An organic radical with 18 nuclei, in a field

An electron spin 1/2 has H = 500 Sᶻ + Σ A S·I (model values, MHz) with 1 × ¹H (I = 1/2, A = 24), 9 × ¹H (I = 1/2, A = 15), 2 × ¹⁹F (I = 1/2, A = 12), 4 × ¹H (I = 1/2, A = 8), 1 × ¹⁹F (I = 1/2, A = −2) and 1 × ¹³C (I = 1/2, A = −30). Bound the lowest energy E at M = Sᶻ + Σ Iᶻ = −11/2, 1/2 and 9/2.

Bounds are rounded outwards (lower ones down, upper ones up), and the pieces' minima and the coefficients in Hψ/ψ are rounded down. Gains and percentages come from the printed bounds.

A star of bonds has no sign problem, so by Perron–Frobenius each group's total spin K is maximal in the lowest state, K = (1/2, 9/2, 1, 2, 1/2, 1/2). Give each a piece A S·K + βSᶻ − μm, with m = Sᶻ + Kᶻ. These sum to H − μM if Σβ = 500 + 5μ, and then E ≥ μM + the sum of their minima. Their lower Breit–Rabi levels are −A/4 − μm − ½√(A²(K+½)² + 2Aβm + β²), or AK/2 ± β/2 − μm in the stretched states m = ±(K+½). With μ = 0, β = (136, 195, 91, 78, 0, 0) gives E ≥ −75.051 − 133.221 − 52.237 − 47.706 − 0.500 − 7.500 = −316.215 at every M.

Barta's bound is E ≥ min Hψ/ψ for any ψ > 0, with the off-diagonal elements made negative. View a group as 2K qubits with n up, and take ψ = Π zⁿ. To the diagonal energy, flip-flops add −Σ|A|z(2K − n)/2 with the electron up, and −Σ|A|n/(2z) with it down.

M = −11/2. The basis state Sᶻ = −1/2, Kᶻ = (1/2, −3/2, −1, −2, −1/2, −1/2) gives E ≤ −(500 + 24×1/2 − 15×3/2 − 12×1 − 8×2 + 2×1/2 + 30×1/2)/2 = −238.75. With μ = −8.3 the minima are:
  A = 24, β = 107, at m = 0: −6 − ½√(24² + 107²) ≥ −60.830
  A = 15, β = 316, at m = −3: −3.75 − 24.9 − ½√(75² − 28440 + 316²) ≥ −167.432
  A = 12, β = 35, at m = −1/2: −3 − 4.15 − ½√(18² − 420 + 35²) ≥ −23.951
  A = 8, β = 23, at m = −5/2 (stretched): 8 − 11.5 − 20.75 ≥ −24.250
  A = −2, β = −9, at m = −1 (stretched): −0.5 + 4.5 − 8.3 ≥ −4.300
  A = −30, β = −13.5, at m = −1 (stretched): −7.5 + 6.75 − 8.3 ≥ −9.050
So E ≥ −60.830 − 167.432 − 23.951 − 24.250 − 4.300 − 9.050 + 45.65 = −244.163. With z = (8.09, 4.56, 1.91, 0.778, 1, 1), Hψ/ψ is at least:
  electron up, Σn = 3: −251.998 + 109.08n₁ + 41.7n₂ + 17.46n₃ + 7.112n₄, least at (0, 0, 0, 1, 1, 1): −244.886
  electron down, Σn = 4: −204.25 − 13.484n₁ − 9.145n₂ − 9.142n₃ − 9.142n₄, least at (1, 3, 0, 0, 0, 0): −245.169
So E ≥ −245.169 by Barta. Diagonalizing 97 states certifies [−242.1538, −242.1537], with ⟨Kᶻ⟩ ≈ (0.45, −1.59, −0.90, −1.97, −0.50, −0.50).

M = 1/2. The basis state Sᶻ = −1/2, Kᶻ = (1/2, 9/2, −1, −2, −1/2, −1/2) gives E ≤ −(500 + 24×1/2 + 15×9/2 − 12×1 − 8×2 + 2×1/2 + 30×1/2)/2 = −283.75. With μ = −6.36 the minima are:
  A = 24, β = 114, at m = 0: −6 − ½√(24² + 114²) ≥ −64.250
  A = 15, β = 249, at m = 2: −3.75 + 12.72 − ½√(75² + 14940 + 249²) ≥ −134.702
  A = 12, β = 86, at m = −1/2: −3 − 3.18 − ½√(18² − 1032 + 86²) ≥ −47.071
  A = 8, β = 37, at m = −5/2 (stretched): 8 − 18.5 − 15.9 ≥ −26.400
  A = −2, β = −7, at m = −1 (stretched): −0.5 + 3.5 − 6.36 ≥ −3.360
  A = −30, β = −10.8, at m = −1 (stretched): −7.5 + 5.4 − 6.36 ≥ −8.460
So E ≥ −64.250 − 134.702 − 47.071 − 26.400 − 3.360 − 8.460 − 3.18 = −287.423. With z = (6.86, 7.27, 2.37, 1, 1, 1), Hψ/ψ is at least:
  electron up, Σn = 9: −429.235 + 94.32n₁ + 62.025n₂ + 20.22n₃ + 8n₄, least at (0, 1, 2, 4, 1, 1): −294.77
  electron down, Σn = 10: −204.25 − 13.75n₁ − 8.532n₂ − 8.532n₃ − 8n₄, least at (1, 9, 0, 0, 0, 0): −294.788
So E ≥ −294.788 by Barta. Diagonalizing 239 states certifies [−285.2091, −285.2090], with ⟨Kᶻ⟩ ≈ (0.49, 4.17, −0.70, −1.97, −0.50, −0.50).

M = 9/2. The basis state Sᶻ = −1/2, Kᶻ = (1/2, 9/2, 1, 0, −1/2, −1/2) gives E ≤ −(500 + 24×1/2 + 15×9/2 + 12×1 + 2×1/2 + 30×1/2)/2 = −303.75. With μ = −4 the minima are:
  A = 24, β = 126.1, at m = 0: −6 − ½√(24² + 126.1²) ≥ −70.182
  A = 15, β = 175.8, at m = 4: −3.75 + 16 − ½√(75² + 21096 + 175.8²) ≥ −107.778
  A = 12, β = 82.8, at m = 1/2: −3 + 2 − ½√(18² + 993.6 + 82.8²) ≥ −46.204
  A = 8, β = 107.2, at m = −1/2: −2 − 2 − ½√(20² − 857.6 + 107.2²) ≥ −56.522
  A = −2, β = −4.8, at m = −1 (stretched): −0.5 + 2.4 − 4 ≥ −2.100
  A = −30, β = −7.1, at m = −1 (stretched): −7.5 + 3.55 − 4 ≥ −7.950
So E ≥ −70.182 − 107.778 − 46.204 − 56.522 − 2.100 − 7.950 − 18 = −308.736. With z = (9.2, 15, 19, 29, 1, 1), Hψ/ψ is at least:
  electron up, Σn = 13: −1626.65 + 122.4n₁ + 120n₂ + 120n₃ + 120n₄, least at (0, 9, 2, 0, 1, 1): −306.65
  electron down, Σn = 14: −204.25 − 13.305n₁ − 8n₂ − 6.316n₃ − 4.138n₄, least at (1, 9, 2, 2, 0, 0): −310.463
So E ≥ −310.463 by Barta. Diagonalizing 143 states certifies [−305.2111, −305.2110], with ⟨Kᶻ⟩ ≈ (0.50, 4.48, 0.99, 0.03, −0.50, −0.50).

Each bound's distance from the upper end of E's enclosure, relative to that end's gain below the basis state. The last two bounds optimize a log ψ that is quadratic in the n's:
M | gain | pieces | Barta | quadratic, lower | quadratic, upper
−11/2 | 3.4037 | 59% | 89% | −242.209 (1.6%) | −242.1516 (0.062%)
1/2 | 1.459 | 152% | 657% | −285.44 (16%) | −285.2033 (0.39%)
9/2 | 1.461 | 241% | 359% | −305.50 (20%) | −305.2097 (0.089%)